Lowest level of a polyomino of 16 squares with free and repulsive walls

· A B C ·
· D E F G
H I J K L
M N O P ·

In the union of these 16 unit squares, a particle has the energy ∫|∇ψ|² + ∮αψ², so that ∂ψ/∂n + αψ = 0 on the boundary. Here α = 1 along the left of HM, the right of GL and the top of G; and α = 0 (free, or Neumann) on every other wall. Bound the lowest eigenvalue λ, in the continuum. How does λ respond to a change of one wall?

Bounds are rounded outwards (lower ones down, upper ones up). Gaps come from the printed bounds.

A constant ψ gives λ ≤ (1×5)/16 = 5/16. Along a straight run of squares, the energy per unit probability is at least the lowest level of an interval with the same length and end coefficients.

direction | runs | length | α at the ends | level ≥
along x | ABC | 3 | 0, 0 | 0
along x | DEFG, MNOP | 4 | 0, 1 | 0.0999
along x | HIJKL | 5 | 1, 1 | 0.2087
along y | ADIN, BEJO, CFKP | 4 | 0, 0 | 0
along y | GL | 2 | 0, 1 | 0.2899
along y | HM | 2 | 0, 0 | 0

No square's two runs are cheaper than A's, so slicing gives only λ ≥ 0.

From above, try a piecewise bilinear ψ with these corner values:

 · 20 19 17 17  ·
 · 19 19 17 12  3
 7 15 17 16 12  7
 7 13 16 17 14  7
 7 13 16 17 17  ·

Summed over A to P, ∫|∇ψ|² = (4 + 24 + 100 + 64 + 28 + 124 + 334 + 304 + 52 + 4 + 88 + 226 + 216 + 54 + 6 + 36)/6 = 832/3 and ∫ψ² = (13342 + 11676 + 8974 + 11056 + 10726 + 7372 + 2764 + 4120 + 8398 + 9802 + 7876 + 3712 + 3708 + 7596 + 9804 + 9522)/36 = 32612/9. The integral of ψ² is 709/3 where α = 1. So λ ≤ 4623/32612 ≤ 0.1418.

Hersch's method gives each shared edge its own number p, and adds p∫ψ² over that edge to the energy on one side and −p∫ψ² on the other, which changes nothing in total. Each square then separates into intervals with these Robin coefficients at their ends (α at walls), and λ is at least the lowest square's level. The table gives each interval's two coefficients and its ground state, with rounded constants and coordinates measured within the square, and adds up the exact levels, each rounded down.

square | x ends: ground state | y ends: ground state | level ≥
A | (0, 0.049): cos(0.220x) | (0.08, 0): cos(0.279(1−y)) | 0.0482 + 0.0779 = 0.1261
B | (−0.049, 0.108): cos(0.229x + 0.21) | (0.075, 0): cos(0.270(1−y)) | 0.0526 + 0.0731 = 0.1257
C | (−0.108, 0): cosh(0.335(1−x)) | (0.259, 0): cos(0.488(1−y)) | −0.1121 + 0.2381 = 0.1260
D | (0, 0): 1 | (0.231, −0.08): cos(0.355y − 0.58) | 0.1261
E | (0, 0.141): cos(0.367x) | (0.072, −0.075): cosh(0.0917y + 1.1) | 0.1346 − 0.0085 = 0.1261
F | (−0.141, 0.768): cos(0.653x + 0.21) | (−0.019, −0.259): cosh(0.548y − 0.035) | 0.4268 − 0.3004 = 0.1264
G | (−0.768, 1): sinh(0.706(1−x) + 0.88) | (−0.088, 1): cos(0.791y + 0.11) | −0.4987 + 0.6254 = 0.1267
H | (1, −0.463): sin(0.250x + 0.25) | (0.065, 0): cos(0.252(1−y)) | 0.0627 + 0.0636 = 0.1263
I | (0.463, −0.064): cos(0.570x − 0.68) | (0.056, −0.231): cosh(0.447y + 0.13) | 0.3251 − 0.1995 = 0.1256
J | (0.064, 0.114): cos(0.418x − 0.15) | (0.026, −0.072): cosh(0.220y + 0.12) | 0.1748 − 0.0487 = 0.1261
K | (−0.114, 0.476): cos(0.523x + 0.21) | (−0.157, 0.019): cosh(0.384(1−y) + 0.049) | 0.2740 − 0.1478 = 0.1262
L | (−0.476, 1): sin(0.202(1−x) + 0.20) | (0, 0.088): cos(0.292y) | 0.0408 + 0.0854 = 0.1262
M | (1, −0.384): sin(0.438x + 0.41) | (0, −0.065): cosh(0.258y) | 0.1920 − 0.0665 = 0.1255
N | (0.384, −0.134): cos(0.428x − 0.73) | (0, −0.056): cosh(0.239y) | 0.1830 − 0.0571 = 0.1259
O | (0.134, 0.023): cos(0.390x − 0.33) | (0, −0.026): cosh(0.162y) | 0.1520 − 0.0263 = 0.1257
P | (−0.023, 0): cosh(0.152(1−x)) | (0, 0.157): cos(0.386y) | −0.0232 + 0.1491 = 0.1259

Hence λ ≥ 0.1255, set by M. Subdividing tightens this. Each row below uses the optimal p on its grid for the lower bound, and Rayleigh–Ritz with piecewise biquadratic functions for the upper one. Graded parts grow as 1:3:5:… from both ends.

parts per side | numbers p | functions | lower | upper | gap/upper | time
1 | 23 | 83 | 0.1260 | 0.1338 | 5.8% | 8 ms
2 equal | 110 | 293 | 0.1294 | 0.1328 | 2.6% | 20 ms
4 graded | 476 | 1097 | 0.13132 | 0.13227 | 0.72% | 50 ms
8 graded | 1976 | 4241 | 0.13191 | 0.13217 | 0.20% | 0.2 s
16 graded | 8048 | 16673 | 0.132087 | 0.132152 | 0.049% | 0.8 s

With a single wall changed, the same two methods give these enclosures of λ, for seven of the ten walls.

wall | α | lower | upper
top of G | 1 → 0 | 0.1124 | 0.1126
right of GL | 1 → 0 | 0.08995 | 0.09004
left of HM | 1 → 0 | 0.06026 | 0.06034
right of C | 0 → ∞ | 0.2106 | 0.2120
right of P | 0 → ∞ | 0.2060 | 0.2077
top of H | 0 → ∞ | 0.1924 | 0.1966
top of ABC | 0 → ∞ | 0.2953 | 0.2954